Sharing out the kinetic energy in Li₄H₄¹⁵⁺ as a piece of the square lattice

Nuclei 1–8, of charges 3, 3, 1, 1, 1, 1, 3, 3, are fixed in the xy plane at (0,0), (0,1), (1,0), (1,1), (2,0), (2,1), (3,0) and (3,1), in units of 0.5. An electron in ℝ³, at distances r₁, …, r₈ from them, has H = −½Δ − 3/r₁ − 3/r₂ − 1/r₃ − 1/r₄ − 1/r₅ − 1/r₆ − 3/r₇ − 3/r₈ in atomic units. How well do fragments of fewer than 8 nuclei bound its ground energy E from below?

Bounds are rounded outwards (lower ones down, upper ones up). Gaps, and the percentages of them closed, come from the printed bounds.

The point group D₂h makes the sites within {1,2,7,8} and {3–6} equivalent. The distances are
site | to 1 | to 2 | to 3 | to 4 | to 5 | to 6 | to 7 | to 8
1 | 0 | 0.5 | 0.5 | 0.707 | 1 | 1.12 | 1.5 | 1.58
3 | 0.5 | 0.707 | 0 | 0.5 | 0.5 | 0.707 | 1 | 1.12

If H is an average of Hamiltonians with charges on fewer sites, E is at least the average of their ground energies, since H's ground state is a trial state for each of these fragments. If each fragment's weight is shared among its images under D₂h, it's enough to match the total charges 12 on {1,2,7,8} and 4 on {3–6}. Single atoms do best with charge 16 each and the weights 3/4 and 1/4, which gives E ≥ −128. For more sites, a search with linear programs picks weights, and charges in steps of 1. Beyond pairs it skips some sets of sites, favouring the most spread out. Pairs are certified in spheroidal coordinates, larger fragments by Birman–Schwinger.

With nearest-neighbour pairs:
−½Δ − 8/r₁ − 8/r₂ (sites 0.5 apart) ≥ −50.95, weight 1/2
−½Δ − 8/r₁ − 8/r₃ (sites 0.5 apart) ≥ −50.95, weight 1/2
The charges add up: (1/2)(16) + (1/2)(8) = 12 on {1,2,7,8}; (1/2)(8) = 4 on {3–6}. So E ≥ −(1/2)(50.95) − (1/2)(50.95) ≥ −50.95.

With all pairs:
−½Δ − 8/r₁ − 8/r₆ (sites 1.12 apart) ≥ −39.24, weight 1/2
−½Δ − 8/r₁ − 8/r₈ (sites 1.58 apart) ≥ −37.07, weight 1/2
The charges add up: (1/2)(8) + (1/2)(16) = 12 on {1,2,7,8}; (1/2)(8) = 4 on {3–6}. So E ≥ −(1/2)(39.24) − (1/2)(37.07) ≥ −38.16.

With triples:
−½Δ − 4/r₁ − 5/r₂ − 6/r₇ (sites 0.5, 1.5, 1.58 apart) ≥ −25.58, weight 2/9
−½Δ − 5/r₁ − 5/r₄ − 6/r₇ (sites 0.707, 1.5, 1.12 apart) ≥ −26.34, weight 2/3
−½Δ − 6/r₁ − 6/r₄ − 6/r₇ ≥ −32.96, weight 1/9
The charges add up: (2/9)(15) + (2/3)(11) + (1/9)(12) = 12 on {1,2,7,8}; (2/3)(5) + (1/9)(6) = 4 on {3–6}. So E ≥ −(2/9)(25.58) − (2/3)(26.34) − (1/9)(32.96) ≥ −26.91.

With quadruples:
−½Δ − 3/r₁ − 4/r₂ − 4/r₅ − 4/r₈ (sites 0.5, 1, 1.58, 1.12, 1.5, 0.707 apart) ≥ −21.57, weight 1/2
−½Δ − 4/r₁ − 4/r₂ − 4/r₅ − 5/r₈ ≥ −25.17, weight 1/2
The charges add up: (1/2)(11) + (1/2)(13) = 12 on {1,2,7,8}; (1/2)(4) + (1/2)(4) = 4 on {3–6}. So E ≥ −(1/2)(21.57) − (1/2)(25.17) ≥ −23.37.

All 8 nuclei together, with 14 Sturmian shells each, give −21.764 ≤ E ≤ −21.716 in 2.3 s. Gaps are measured from −21.716.
fragments | site sets tried | lower | gap/(−E) | previous gap closed | added time
atoms | 2 | −128 | 489% | – | –
nearest-neighbour pairs | 3 | −50.95 | 135% | 72% | 70 ms
all pairs | 9 | −38.16 | 76% | 44% | 0.2 s
triples | 7 | −26.91 | 24% | 68% | 21 s
quadruples | 6 | −23.37 | 7.6% | 68% | 18 s

By weight, the chosen pairs are 1.35 apart, against 0.853 over all 28 pairs. Searching again without one pair and its equivalents takes −38.16 to −38.62 for {1,6} and −38.30 for {1,8}. The pair bound lets each fragment choose its own state, with these uncertified moments:
state | ⟨−½Δ⟩ | ⟨1/r⟩ at 1,2,7,8 | ⟨1/r⟩ at 3–6
{1,6}, charges 8, 8 | 31.5 | 4.42 | 4.42
{1,8}, charges 8, 8 | 32.0 | 4.31 | –
all 8 | 5.4 | 1.67 | 1.78
On average they pay 31.8 of kinetic energy for 70.0 of attraction, where the real state pays 5.4 for 27.1.